Two-sided bounds on the ionization energies of methanethiol

Methanethiol, CH₄S, has the SMILES CS, whose order numbers its heavy atoms. The conformer taken has these (x, y, z) in Å and their images under x → −x: C1 (0, −0.23, −0.42), S2 (0, −0.10, 1.36), H on C1 (0.89, 0.21, −0.87), H on C1 (0, −1.30, −0.64), H on S2 (0, 1.23, 1.44). Ĥ is the Coulomb Hamiltonian of 8 electrons (18 more are frozen) in 7 orbitals: 2a″² 9a′² 10a′² 3a″² of Hartree–Fock (RHF) in cc-pVDZ, and the span of their 3 most occupied MP2 natural virtuals. Its rounded integrals define a finite-basis problem, not the continuum one. Energies are in eV, with totals counted from E(RHF) = −437.725 Eh. The Fock levels are 2a″ −16.03 (51% on C1), 9a′ −14.36 (37% on C1), 10a′ −12.43 (69% on S2), 3a″ −9.60 (93% on S2), 11a′ 9.24 (53% on S2), 12a′ 14.67 and 4a″ 17.69. Percentages are uncertified weights of orbitals on atoms and, below, of vectors in excitations i → a of the RHF determinant (only the largest are listed).

ψ is the lowest of 254 ¹A′ states (in Cs). Bound the vertical ionization energies I₁ ≤ I₂ ≤ …, counted within each symmetry, to ²A″ and ²A′ states of CH₄S⁺ in the same orbitals, with trial spaces of up to n + 1 holes and n particles (1h, 2h1p, …) and sharp floors under higher levels. Bounds are rounded outwards. Widths are taken from the printed bounds; other table entries, intermediate steps and diagnostics use unrounded values.

As exceptions, the intervals for I + ε and comparisons between bounds come from the printed numbers. In the tables, the Ritz value θ₁ is an upper bound, and so is rounded up.

A converged Temple bound fixes ψ's energy at −0.9221. Counted from there, Ritz values θ_j are upper bounds on I_j. Let W be the Gram matrix of their residuals, with W₁₁ = σ₁². Let β_m be level m + 1, rounded down after an untimed diagonalization and proved by a Cholesky factorization, so that I_(m+1) ≥ β_m. If θ_m < β_m, the eigenvalues of the m×m matrix θ_j δ_jk − W_jk/√((β_m − θ_j)(β_m − θ_k)) are lower bounds on I₁ to I_m (Lehmann; Temple for m = 1).

²A″ has 392 states, beginning with 97% 3a″ hole, 94% 2a″ hole, 92% 10a′ 3a″ → 11a′ and 93% 9a′ 3a″ → 11a′, and β₁ = 15.36, β₂ = 21.29 and β₃ = 22.55. The bare 3a″ hole has θ = 9.598 + 0.922, and 26% of its variance is from 2h1p terms; its largest part is 12% 10a′² 3a″ → 11a′². At 2h1p, θ₁ = 10.164, θ₂ = 16.076, W₁₁ = 21.19, W₂₂ = 26.20 and |W₁₂| = 2.699. Temple gives I₁ ≥ 10.164 − 21.19/(15.36 − 10.164) ≈ 6.08. For m = 2 the diagonal is 10.164 − 21.19/11.126 = 8.26 and 16.076 − 26.20/5.214 = 11.05, and the coupling 2.699/√(11.126×5.214) = 0.354, so I₁ ≥ 8.21 and I₂ ≥ 11.09.
space | size | ms | θ₁ | σ₁ | I₁ ≥ (m = 1) | I₁ ≥ (m = 2) | I₁ ≥ (m = 3) | I₂ without β₁
1h | 2 | 0.4 | 10.52 | 5.48 | 4.31 | 5.26 | – | [8.10, 16.96]
2h1p | 26 | 0.4 | 10.17 | 4.60 | 6.08 | 8.21 | 5.83 | [11.09, 16.08]
3h2p | 122 | 0.8 | 9.590 | 0.855 | 9.463 | 9.526 | 9.532 | [15.06, 15.41]
4h3p | 270 | 2 | 9.581 | 0.484 | 9.540 | 9.560 | 9.562 | [15.308, 15.371]
5h4p | 366 | 5 | 9.5776 | 0.0436 | 9.5771 | 9.5773 | 9.5773 | [15.3625, 15.3642]
At 3h2p, m = 3 is 2.2 times as tight as Temple.

²A′ has 392 states, beginning with 97% 10a′ hole, 97% 9a′ hole, 88% 3a″² → 11a′ and 87% 2a″ 3a″ → 11a′, and β₁ = 14.33, β₂ = 19.70 and β₃ = 23.29. The bare 10a′ hole has θ = 12.430 + 0.922, and 19% of its variance is from 2h1p terms; its largest part is 17% 10a′ 3a″² → 12a′². At 3h2p, Temple gives I₁ ≥ 12.510 − 0.8120²/(14.33 − 12.510) ≈ 12.14.
space | size | ms | θ₁ | σ₁ | I₁ ≥ (m = 1) | I₁ ≥ (m = 2) | I₁ ≥ (m = 3) | I₂ without β₁
1h | 2 | 0.3 | 13.36 | 5.32 | −15.58 | 7.52 | – | [9.33, 15.28]
2h1p | 26 | 0.4 | 13.09 | 4.64 | −4.16 | 8.57 | 10.71 | [11.96, 15.08]
3h2p | 122 | 0.9 | 12.511 | 0.812 | 12.148 | 12.418 | 12.448 | [14.262, 14.352]
4h3p | 270 | 3 | 12.503 | 0.481 | 12.375 | 12.470 | 12.481 | [14.298, 14.345]
5h4p | 366 | 5 | 12.4994 | 0.0231 | 12.4990 | 12.4992 | 12.4993 | [14.3385, 14.3388]
At 2h1p, m = 3 is 7.2 times as tight as Temple.

The best bounds, including those from β, compare with Koopmans' theorem (ε is the Fock level, as rounded) as follows, for the distinct tabulated levels enclosed to within 2 eV:
state | largest part | I | width/I | Koopmans' −ε | I + ε
1 ²A″ | 97% 3a″ hole | [9.5773, 9.5776] | 0.0031% | 9.60 | [−0.0227, −0.0224]
1 ²A′ | 97% 10a′ hole | [12.4993, 12.4994] | 0.00080% | 12.43 | [0.0693, 0.0694]
2 ²A′ | 97% 9a′ hole | [14.3385, 14.3388] | 0.0021% | 14.36 | [−0.0215, −0.0212]
2 ²A″ | 94% 2a″ hole | [15.3625, 15.3642] | 0.011% | 16.03 | [−0.6675, −0.6658]